16 bosons on Haldane's sphere at 2l = 5 with gate-screened repulsion

N = 16 bosons share the 6 orbitals of one Landau level on a sphere, a finite shell with l = 5/2. That is one flux quantum below the value 2l = (1/2) N − 2 of the Read–Rezayi ν = 2 state. With n_m the number of pairs of angular momentum 2l − m (m even), and Haldane's pseudopotentials V_m as coefficients,
H = 0.8114 n₀ + 0.2188 n₂ + 0.1522 n₄.
These are the rounded values for 1/r − 1/√(r² + 16) (in units of e²/εℓ) in the n = 0 Landau level, with r the chord in magnetic lengths ℓ and radius √(5/2). There is no neutralizing background. Bound the ground-state energy E.

Bounds are rounded outwards (lower ones down, upper ones up), and the certificate's constant down. Gaps come from the printed numbers.

The 3 numbers n_m ≥ 0 sum to 120. Spread evenly over the pair states they give 62.36, the mean energy of all 20,349 states. The occupations 6 0 0 0 10 0 of the L_z orbitals give E ≤ 50.52. An unrestricted condensate (40 ms) gives E ≤ 52.04. The best vector in 649 occupation states (20 ms) gives E ≤ 47.80. Gaps to the best upper bound are given as shares of the 14.56 gained below that mean.

Minimizing ⟨H⟩ over mean n_m, under conditions that every state obeys, bounds E from below. The rank-k density multipole has the square G_k = 16 + 2 Σ R_k(m) n_m ≥ 0, where the 6j symbol in R_k(m) = 6(−1)^m{5/2 5/2 5−m; 5/2 5/2 k} makes it a polynomial in x = (5 − m)(6 − m)/17.5 − 1: R₁ = x, R₂ = (105 x² + 6 x − 35)/64.
With G₁ alone, the minimum 43.37 has n₀ = 260/9 and n₂ = 820/9, where R₁ ≈ 0.714, −0.314 and G₁ = 0. Dually, with rounded multipliers, every V_m ≥ 0.3998 + 0.5761 R₁, and Σ R_k n_m ≥ −8, so E ≥ 120·0.3998 − 8·0.5761 ≥ 43.36.
With G₁ and G₂ alone, the minimum 46.77 has n₀ ≈ 36.08, n₂ ≈ 70.96 and n₄ = 272/21, where R₂ ≈ 0.357, −0.414, 0.657 and G₁ = G₂ = 0. Dually, again with rounded multipliers, every V_m ≥ 0.4311 + 0.4448 R₁ + 0.1751 R₂, so E ≥ 120·0.4311 − 8·0.6199 ≥ 46.77.
Each row gives the bound, and the multipole that its minimum violates most, both from unrounded n_m.
conditions | E ≥ | gap | worst multipole | time
G_k, k ≤ 1 | 43.37 | 30% | G₂ = −39 | <1 ms
G_k, k ≤ 2 | 46.77 | 7.1% | all ≥ 0 | <1 ms
Onsager's choice, subtracting the potential's own multipole expansion, gives 43.52 (gap 29%).

A rounded certificate for the full linear program subtracts
0.2224 G₁ + 0.0875 G₂
from H, leaving the constant −4.95840 and pair energies ≥ 0.43109. So E ≥ 120·0.43109 − 4.95840 ≥ 46.77. The best trial state's excess of 1.03 over that sits, by unrounded values, in G₂ (100%).

In all, 46.77 ≤ E ≤ 47.80.

The mean n_m at each optimum, and the structure factor from all the unrounded n_m (uncertified):
m | x | spread evenly | linear program | best trial
0 | 0.71 | 62.86 | 36.08 | 38.24
2 | −0.31 | 40.00 | 70.96 | 64.92
4 | −0.89 | 17.14 | 12.95 | 16.84
G_k/16 for k = 1, …, 5, linear program: 0, 0, 4.37, 4.89, 3.22.
Best trial: 0.00, 0.73, 3.96, 4.48, 3.48.

Adding ⟨H⟩ ≤ 47.8 and extremizing each quantity proves that every ground state has 36.08 ≤ ⟨n₀⟩ ≤ 38.25, 64.90 ≤ ⟨n₂⟩ ≤ 70.97, 71.73 ≤ ⟨G₄⟩ ≤ 78.23 and G₁ ≤ 4.60. As L(L + 1) = 8.75 G₁, its angular momentum is L ≤ 5, out of a possible 40.